Testing the textbook uncertainty estimate for a Coulomb potential with a 1/r³ core in five dimensions

(a) A particle in five dimensions has H = −∇² + V with V = 2/r³ − 8/r (ħ²/2m = 1). E₀ is its lowest energy. The kinetic energy here is at least (25/4)/⟨r²⟩. Let C be the minimum over s > 0 of F = 25/(4s²) + V(s). Prove or refute the claim E₀ ≥ C.
(b) As in (a), with V = 2/r³ − 20/r.

Bounds, including those on C, are rounded outwards (lower ones down, upper ones up). Gaps and percentages come from the rounded numbers as printed.

(a) The ground state has no node, so work among radial states. Here ∇²ψ = ψ″ + 4ψ′/r, with weight r⁴.

Jensen's inequality would settle it if V were convex in r², but −8/r is concave in it. Here F = −8/s + 25/(4s²) + 2/s³, and
  s³(F + 11/5) = 11s³/5 − 8s² + 25s/4 + 2 = (11/5)s(s − 19/10)² + (9/25)(s − 47/20)² + 119/10000 ≥ 0
while F(2) = −4 + 25/16 + 1/4 = −35/16 < −2.187. So C is at most that, and at least −11/5 = −2.2.

Take ψ = φ = r^(3/2) e^(−2r), so that ψ′/φ = 3/(2r) − 2. Averaging over the normalized φ², ⟨rⁿ⁺¹⟩/⟨rⁿ⟩ = (n + 8)/4, so ⟨1/r³⟩ = 32/105, ⟨1/r²⟩ = 8/21 and ⟨1/r⟩ = 4/7. Then
  kinetic = ⟨4 − 6/r + 9/(4r²)⟩ = 4 − 24/7 + 6/7 = 10/7
  potential = ⟨−8/r + 2/r³⟩ = −32/7 + 64/105 = −416/105
and E₀ ≤ 10/7 − 416/105 = −38/15 < −2.533. That is less than C, so the claim is false.

A valid lower bound. For real W(r), integrating ‖ψ′ + Wψ‖² by parts gives H = A†A + U, with A = d/dr + W and U = V + div W − W², where div W = W′ + 4W/r (it is enough to treat ψ that vanish near r = 0). As A†A ≥ 0, E₀ ≥ inf U, and a number lies under U if the difference can be written with no negative term. With W = b + a/r, U = −b² + (−2ab + 4b − 8)/r + (3a − a²)/r² + 2/r³, and inf U is largest near a = −0.766 and b = 1.63. For W = 13/8 − 3/(4r),
  div W = 13/(2r) − 9/(4r²) and W² = 169/64 − 39/(16r) + 9/(16r²)
  U = −169/64 + 15/(16r) − 45/(16r²) + 2/r³
  r³(U + 43/16) = 3r³/64 + 15r²/16 − 45r/16 + 2 = (r − 4/3)²(3r/64 + 263/256) + (9/256)(r − 20/9)² ≥ 0
so E₀ ≥ −43/16 > −2.688.

So −2.688 ≤ E₀ ≤ −2.533, a gap of 6.1% of the binding energy. Numerically (uncertified) E₀ ≈ −2.5405. On the same scale the lower bound misses it by 5.8%, and the upper by 0.30%. C ≈ −2.1892 lies above the numerical E₀ by 14% of that scale.

(b) Jensen's inequality would settle it if V were convex in r², but −20/r is concave in it. Here F = −20/s + 25/(4s²) + 2/s³, and
  s³(F + 95/8) = 95s³/8 − 20s² + 25s/4 + 2 = (95/8)s(s − 11/12)² + (85/48)(s − 859/816)² + 70723/1880064 ≥ 0
while F(1) = −20 + 25/4 + 2 = −47/4 = −11.75. So C is at most that, and at least −95/8 > −11.88.

Take ψ = φ = r² e^(−4r), so that ψ′/φ = 2/r − 4. Averaging over the normalized φ², ⟨rⁿ⁺¹⟩/⟨rⁿ⟩ = (n + 9)/8, so ⟨1/r³⟩ = 32/21, ⟨1/r²⟩ = 8/7 and ⟨1/r⟩ = 1. Then
  kinetic = ⟨16 − 16/r + 4/r²⟩ = 16 − 16 + 32/7 = 32/7
  potential = ⟨−20/r + 2/r³⟩ = −20 + 64/21 = −356/21
and E₀ ≤ 32/7 − 356/21 = −260/21 < −12.38. That is less than C, so the claim is false.

A valid lower bound. With W = b + a/r, U = −b² + (−2ab + 4b − 20)/r + (3a − a²)/r² + 2/r³, and inf U is largest near a = −1.24 and b = 3.62. For W = 18/5 − 6/(5r),
  div W = 72/(5r) − 18/(5r²) and W² = 324/25 − 216/(25r) + 36/(25r²)
  U = −324/25 + 76/(25r) − 126/(25r²) + 2/r³
  r³(U + 197/15) = 13r³/75 + 76r²/25 − 126r/25 + 2 = (r − 3/4)²(13r/75 + 39/80) + (45/16)(r − 47/60)² ≥ 0
so E₀ ≥ −197/15 > −13.14.

So −13.14 ≤ E₀ ≤ −12.38, a gap of 6.4% of the zero-point energy (11.9). Numerically (uncertified) E₀ ≈ −12.449. On the same scale the lower bound misses it by 5.8%, and the upper by 0.58%. C ≈ −11.795 lies above the numerical E₀ by 5.5% of that scale.